Keeping one direction of a positive remainder for a quadratic-plus-quartic potential on the line

(a) A particle on the line has H = −d²/dx² + V with V = 4x⁴ + x²/4 (ħ²/2m = 1). E₀ is its lowest energy. Compare V with a solvable potential, then improve that bound by the Cauchy–Schwarz inequality.
(b) E₀ is its lowest energy among odd states. The rest is as in (a).

Bounds are rounded outwards (lower ones down, upper ones up). Percentages come from the rounded numbers as printed.

(a) The ground state has no node, so work among even states. By symmetry all formulas are written for x > 0.

With the harmonic potential V₀ = 25x²/4, H₀ has levels eₙ = (5/2)(4n + 1). It has φ = e^(−5x²/4) at energy e₀ = 5/2 and a gap Δ = 10 above it. The remainder P = V − V₀ + 9/4 is nonnegative,
  V − V₀ + 9/4 = 4x⁴ − 6x² + 9/4 = 4(x² − 3/4)² ≥ 0
and dropping it gives E₀ ≥ 5/2 − 9/4 = 1/4.

Keep instead P ≥ |Pφ⟩⟨Pφ|/⟨P⟩ and H₀ ≥ e₀ + Δ(1 − |φ⟩⟨φ|). Their sum exceeds e₀ by at least the lower eigenvalue δ of a 2 × 2 matrix on the span of φ and Pφ, with trace Δ + ⟨P²⟩/⟨P⟩ and determinant Δ⟨P⟩. Averaging over the normalized φ², ⟨xⁿ⁺²⟩/⟨xⁿ⟩ = (n + 1)/5, so ⟨x²⟩ = 1/5, ⟨x⁴⟩ = 3/25, ⟨x⁶⟩ = 3/25 and ⟨x⁸⟩ = 21/125. Then
  ⟨P⟩ = ⟨4x⁴ − 6x² + 9/4⟩ = 12/25 − 6/5 + 9/4 = 153/100
  ⟨P²⟩ = ⟨16x⁸ − 48x⁶ + 54x⁴ − 27x² + 81/16⟩ = 336/125 − 144/25 + 162/25 − 27/5 + 81/16 = 6141/2000
  trace = 10 + (6141/2000)/(153/100) = 12247/1020 and determinant = 153/10
so E₀ ≥ 1/4 + δ = 1/4 + 12247/2040 − √((12247/2040)² − 153/10) > 1.6991. From above, φ itself gives E₀ ≤ 1/4 + 153/100 = 89/50 = 1.78.

Take ψ = (1 + x²)φ with φ = e^(−7x²/4), so that ψ′/φ = −7x³/2 − 3x/2. Averaging over the normalized φ², ⟨xⁿ⁺²⟩/⟨xⁿ⟩ = (n + 1)/7, so ⟨x²⟩ = 1/7, ⟨x⁴⟩ = 3/49, ⟨x⁶⟩ = 15/343 and ⟨x⁸⟩ = 15/343. Then
  norm = ⟨x⁴ + 2x² + 1⟩ = 3/49 + 2/7 + 1 = 66/49
  kinetic = ⟨49x⁶/4 + 21x⁴/2 + 9x²/4⟩ = 15/28 + 9/14 + 9/28 = 3/2
  potential = ⟨4x⁸ + 33x⁶/4 + 9x⁴/2 + x²/4⟩ = 60/343 + 495/1372 + 27/98 + 1/28 = 83/98
and E₀ ≤ (3/2 + 83/98)/(66/49) = 115/66 < 1.7425.

So 1.6991 ≤ E₀ ≤ 1.7425, a gap of 2.5% of the zero-point energy. Numerically (uncertified) E₀ ≈ 1.73970. On the same scale the lower bounds 0.2500 and 1.6991 miss it by 86% and 2.3%, and the upper bounds 1.7800 and 1.7425 by 2.3% and 0.16%. The projection recovers 97% of what dropping P lost.

(b) Writing ψ = xf(|x|) makes f a radial function in 3 dimensions, with ∇²f = f″ + 2f′/x and weight x². Below, x stands for |x|.

With the harmonic potential V₀ = 9x², H₀ has levels eₙ = 3(4n + 3). It has φ = e^(−3x²/2) at energy e₀ = 9 and a gap Δ = 12 above it. The remainder P = V − V₀ + 24/5 is nonnegative,
  V − V₀ + 24/5 = 4x⁴ − 35x²/4 + 24/5 = 4(x² − 35/32)² + 19/1280 ≥ 0
and dropping it gives E₀ ≥ 9 − 24/5 = 21/5.

Averaging over the normalized φ², ⟨xⁿ⁺²⟩/⟨xⁿ⟩ = (n + 3)/6, so ⟨x²⟩ = 1/2, ⟨x⁴⟩ = 5/12, ⟨x⁶⟩ = 35/72 and ⟨x⁸⟩ = 35/48. Then
  ⟨P⟩ = ⟨4x⁴ − 35x²/4 + 24/5⟩ = 5/3 − 35/8 + 24/5 = 251/120
  ⟨P²⟩ = ⟨16x⁸ − 70x⁶ + 9197x⁴/80 − 84x² + 576/25⟩ = 35/3 − 1225/36 + 9197/192 − 42 + 576/25 = 94751/14400
  trace = 12 + (94751/14400)/(251/120) = 456191/30120 and determinant = 251/10
so E₀ ≥ 21/5 + δ = 21/5 + 456191/60240 − √((456191/60240)² − 251/10) > 6.094. From above, φ itself gives E₀ ≤ 21/5 + 251/120 = 151/24 < 6.292.

Take f = (1 + 4x²/3)φ with φ = e^(−2x²), so that f′/φ = −16x³/3 − 4x/3. Averaging over the normalized φ², ⟨xⁿ⁺²⟩/⟨xⁿ⟩ = (n + 3)/8, so ⟨x²⟩ = 3/8, ⟨x⁴⟩ = 15/64, ⟨x⁶⟩ = 105/512 and ⟨x⁸⟩ = 945/4096. Then
  norm = ⟨16x⁴/9 + 8x²/3 + 1⟩ = 5/12 + 1 + 1 = 29/12
  kinetic = ⟨256x⁶/9 + 128x⁴/9 + 16x²/9⟩ = 35/6 + 10/3 + 2/3 = 59/6
  potential = ⟨64x⁸/9 + 100x⁶/9 + 14x⁴/3 + x²/4⟩ = 105/64 + 875/384 + 35/32 + 3/32 = 1961/384
and E₀ ≤ (59/6 + 1961/384)/(29/12) = 5737/928 < 6.183.

So 6.094 ≤ E₀ ≤ 6.183, a gap of 1.4% of the height above the bottom of the well. Numerically (uncertified) E₀ ≈ 6.1727. On the same scale the lower bounds 4.200 and 6.094 miss it by 32% and 1.3%, and the upper bounds 6.292 and 6.183 by 1.9% and 0.17%. The projection recovers 96% of what dropping P lost.